Bounds on the Coulomb energies of Ar¹⁶⁺ in its 2¹P state

Ar¹⁶⁺ has H = −½∇₁² − ½∇₂² − 18/r₁ − 18/r₂ + 1/r₁₂, in atomic units, in the continuum, with a fixed nucleus. ψ is its lowest ¹P state of odd parity, 2¹P. Enclose ⟨1/r₁ + 1/r₂⟩ and ⟨1/r₁₂⟩, using Hylleraas trial functions φ: exponentials times polynomials in r₁, r₂ and r₁₂, integrated in interval arithmetic. Bounds are rounded outwards. Widths are taken from the printed bounds; other table entries, intermediate steps and diagnostics use unrounded values.

Temple's L is rounded down. The table's values of τ are rounded up.

Dropping the repulsion lowers every level, so the second ¹P level of Ar¹⁶⁺ is above the bare 1s3p energy, β = −162(1 + 1/9) = −180. The 286-term function has the energy U = −197.97792076 and variance 0.000379, so Temple gives L = U − 0.000379/17.98 ≈ −197.9779419.

φ = z₂ exp(−18r₁ − 8.5r₂) + (1 ↔ 2) has E ≈ −197.967935, so by Eckart its angle to the 2¹P state has tan θ ≤ τ = √((E − L)/(β − E)) = √(0.010007/17.968) ≈ 0.02360. Expanding ⟨ψ|A|φ⟩ about either state shows that their means differ by at most τ(Δ + Δ_ψ), with Δ and Δ_ψ the standard deviations of A in φ and ψ. For A ≥ 0, Cauchy–Schwarz also gives Weinhold's ⟨A⟩ ≥ (a − τΔ)²/(a(1 + τ²)). By the virial theorem, ψ's kinetic energy is ⟨T⟩ ≤ −L = 198.0.

For A = 1/r₁ + 1/r₂, φ's direct term is 89/4 and its exchange term 0, so the mean is a ≈ 22.25, with Δ = 18.17. Hardy's inequality gives A² ≤ 16T, so with the lower bound found next Δ_ψ² ≤ 3168 − 21.38², and ⟨A⟩ ≤ 22.25 + 0.02360×(18.17 + 52.06) ≈ 23.91. From below, ⟨A⟩ ≥ (22.25 − 0.02360×18.17)²/(22.25×1.0006) ≈ 21.38.

For A = 1/r₁₂, φ's direct term is 4.144 and its exchange term 0.2632, so the mean is a ≈ 4.407, with Δ = 3.545. Hardy's inequality gives A² ≤ 4T, so with the lower bound found next Δ_ψ² ≤ 791.9 − 4.238², and ⟨A⟩ ≤ 4.407 + 0.02360×(3.545 + 27.82) ≈ 5.148. From below, ⟨A⟩ ≥ (4.407 − 0.02360×3.545)²/(4.407×1.0006) ≈ 4.238.

Each row takes the same L, and all terms up to a total degree, with the exponents (18, 8.5) from degree 1 and (20, 11) from degree 6. The coefficients minimize E, but at degree 1 they are then rounded to two digits:
degree | terms | seconds | E − L | τ | ⟨1/r₁ + 1/r₂⟩ in φ | in ψ | ⟨1/r₁₂⟩ in φ | in ψ
0 | 1 | 0.68 (mostly shared set-up) | 0.0100 | 0.0236 | 22.25 | [21.3, 24.0] | 4.407 | [4.23, 5.15]
1 | 4 | 0.13 | 0.00441 | 0.0157 | 22.24 | [21.6, 23.4] | 4.376 | [4.26, 4.87]
2 | 10 | 0.22 | 0.00119 | 0.00814 | 22.24 | [21.94, 22.81] | 4.370 | [4.31, 4.63]
3 | 20 | 0.28 | 0.000316 | 0.00420 | 22.24 | [22.08, 22.54] | 4.368 | [4.33, 4.50]
4 | 35 | 0.51 | 0.000101 | 0.00238 | 22.240 | [22.15, 22.41] | 4.3681 | [4.351, 4.443]
6 | 84 | 2.9 | 2.21×10⁻⁵ | 0.00111 | 22.240 | [22.19, 22.32] | 4.3680 | [4.360, 4.403]
8 | 165 | 8.0 | 2.12×10⁻⁵ | 0.00109 | 22.240 | [22.20, 22.32] | 4.3680 | [4.360, 4.402]
10 | 286 | 22 | 2.11×10⁻⁵ | 0.00109 | 22.240 | [22.20, 22.32] | 4.3680 | [4.360, 4.402]

The last intervals are 0.54% and 0.96% of their middles wide. From degree 6 on, most of E − L is Temple's own gap U − L, so that only a better L would help much. The largest function's spreads are 18.2 and 3.47, against the bounds on Δ_ψ of 51.8 and 27.9. What follows uses the last row. The virial theorem also ties the two: 18⟨1/r₁ + 1/r₂⟩ = ⟨1/r₁₂⟩ − 2E₀. That puts ⟨1/r₁ + 1/r₂⟩, which is −dE₀/dZ, in [22.2397, 22.2422], 48 times narrower than the direct interval.